A dilute three-dimensional Bose gas with a hard core and two repulsive steps

Spinless bosons fill space, with ħ = mass = 1 and a pair potential v(r) that is infinite for r < 0.6, 100 up to r = 0.7, 16 up to r = 1 and 0 beyond. We bound the ground-state energy per particle, e, in the thermodynamic limit, at the densities n = 0.0005, n = 10⁻⁷, n = 5×10⁻¹² and n = 5×10⁻¹⁸.

Bounds on e are rounded outwards (lower ones down, upper ones up), and the gaps between them come from the printed numbers. Each k² is rounded down.

Solve ∇²f = vf outwards, with sinh(κr)/r and cosh(κr)/r, κ = √v: κ = 10 gives f′/f = 11.70 at r = 0.7 and κ = 4 gives f′/f = 3.4065 at r = 1. Matching 1 − a/r gives the scattering length a = 3.4065/4.4065 = 0.7731. Energies marked * are in units of the dilute limit, 2πna.

Dyson's lemma. If −∇²f + vf = k²f has f > 0 and f′ ≥ 0 up to R, then integrating along rays in the other particles' Voronoi cells gives H ≥ k²X/2, where X counts the particles with a neighbour within R. The others form a packing, so their share is at most √2/(nR³) (Hales), and e ≥ k²(1 − share)/2.

From above, take such an f with f′(b) just above 0, scaled to 1 from b on. Its product over pairs has e = (n/2)∫g(v − ½∇²ln f) (Jackson–Feenberg). The bracket is nonnegative, and as f ≤ 1 the pair distribution obeys g ≤ f²/(1 − h)², with h = n∫(1 − f²). So e ≤ e₂/(1 − h)², where e₂ = (n/2)∫(f′² + vf²).

Quantity | n = 0.0005 | n = 10⁻⁷ | n = 5×10⁻¹² | n = 5×10⁻¹⁸
na³ | 0.000231 | 4.62×10⁻⁸ | 2.31×10⁻¹² | 2.31×10⁻¹⁸
R | 17 | 310 | 8800 | 880000
k² | 0.000513 | 7.81×10⁻⁸ | 3.4×10⁻¹² | 3.4×10⁻¹⁸
packed share | 0.5757 | 0.475 | 0.415 | 0.415
e* ≥ | 0.0448 | 0.0422 | 0.0409 | 0.0409
b | 6 | 100 | 3000 | 300000
h | 0.0375 | 0.001952 | 0.0000875 | 8.75×10⁻⁷
e₂* | 1.1777 | 1.009349 | 1.0003 | 1.0000
e* ≤ | 1.2713 | 1.0134 | 1.0005 | 1.0001

Cells (Lieb–Yngvason). In Neumann cells of side ℓ, keep a share η of the kinetic energy, with gap Δ = ηπ²/(2ℓ²), and turn the rest into UX, with U = (1 − η)k²/2. In the constant state |0⟩ of p particles, let q be the chance that a pair is within R, and q₀ ≤ 1 its value without walls. Then ⟨X⟩ ≥ x = p(q/q₀)(1 − (1 − q₀)^(p−1)), and counting pairs gives ⟨X²⟩/⟨X⟩ ≤ w = min(p, p(p − 1)q[2 + (p − 2)(4q₀ + (p − 3)q)]/x). Since X ≥ X|0⟩⟨0|X/⟨X⟩, the cell's energy Eₚ is at least the smaller root of E² − (Δ + Uw)E + ΔUx, and E₁ = 0. If Eₚ ≥ μp − c up to a p at which Eₚ ≥ μp, superadditivity extends that to all p, and e ≥ μ − c/(nℓ³). The tables show a few p, and their x, w and Eₚ* use unrounded inputs.

n = 0.0005: ℓ = 16, R = 6.5, k² = 0.0106 and η = 0.54 give Δ* = 4.29, U* = 1.00 and q = 0.1694. Take μ* = 0.2355.
p | 2 | 4 | 6
x | 0.3389 | 1.516 | 2.924
w | 2.000 | 4.000 | 6.000
Eₚ* | 0.2409 | 0.8786 | 1.414
Eₚ* − μ*p | −0.2301 | −0.0634 | 0.001
The worst of all p ≤ 6 is p = 1, so e* ≥ 0.2355 − 0.2355/2.048, which certifies 0.120.

n = 10⁻⁷: ℓ = 340, R = 91, k² = 0.00000312 and η = 0.28 give Δ* = 24.6, U* = 2.31 and q = 0.05827. Take μ* = 0.5600.
p | 2 | 3 | 10 | 16
x | 0.1165 | 0.3356 | 3.840 | 8.301
w | 2.000 | 2.418 | 10.00 | 16.00
Eₚ* | 0.2286 | 0.6461 | 5.129 | 8.975
Eₚ* − μ*p | −0.8914 | −1.0339 | −0.471 | 0.015
The worst of all p ≤ 16 is p = 3, so e* ≥ 0.5600 − 1.0339/3.9304, which certifies 0.296.

n = 5×10⁻¹²: ℓ = 14000, R = 1800, k² = 3.97×10⁻¹⁰ and η = 0.13 give Δ* = 135, U* = 7.11 and q = 0.007670. Take μ* = 1.136.
p | 2 | 7 | 14 | 27 | 40
x | 0.01534 | 0.3151 | 1.324 | 4.826 | 10.15
w | 2.000 | 2.384 | 3.627 | 8.360 | 16.67
Eₚ* | 0.09874 | 2.017 | 8.334 | 27.79 | 47.17
Eₚ* − μ*p | −2.17326 | −5.935 | −7.57 | −2.882 | 1.73
The worst of all p ≤ 40 is p = 14, so e* ≥ 1.136 − 7.57/13.72, which certifies 0.584.

n = 5×10⁻¹⁸: ℓ = 2.5×10⁶, R = 120000, k² = 1.34×10⁻¹⁵ and η = 0.043 give Δ* = 1400, U* = 26.4 and q = 0.0004386. Take μ* = 1.680.
p | 2 | 39 | 79 | 197 | 315
x | 0.0008773 | 0.6445 | 2.655 | 16.19 | 40.39
w | 2.000 | 2.676 | 4.794 | 19.82 | 48.79
Eₚ* | 0.02232 | 16.38 | 67.25 | 390.4 | 783.5
Eₚ* − μ*p | −3.33768 | −49.14 | −65.47 | 59.44 | 254.3
The worst of all p ≤ 315 is p = 79, so e* ≥ 1.680 − 65.47/78.125, which certifies 0.841.

Result | n = 0.0005 | n = 10⁻⁷ | n = 5×10⁻¹² | n = 5×10⁻¹⁸
e* ≥, cells reoptimized for Temple's Ux(Δ − Uw)/(Δ − Ux) | 0.0693 | 0.265 | 0.570 | 0.840
best gap/upper bound | 91% | 71% | 42% | 16%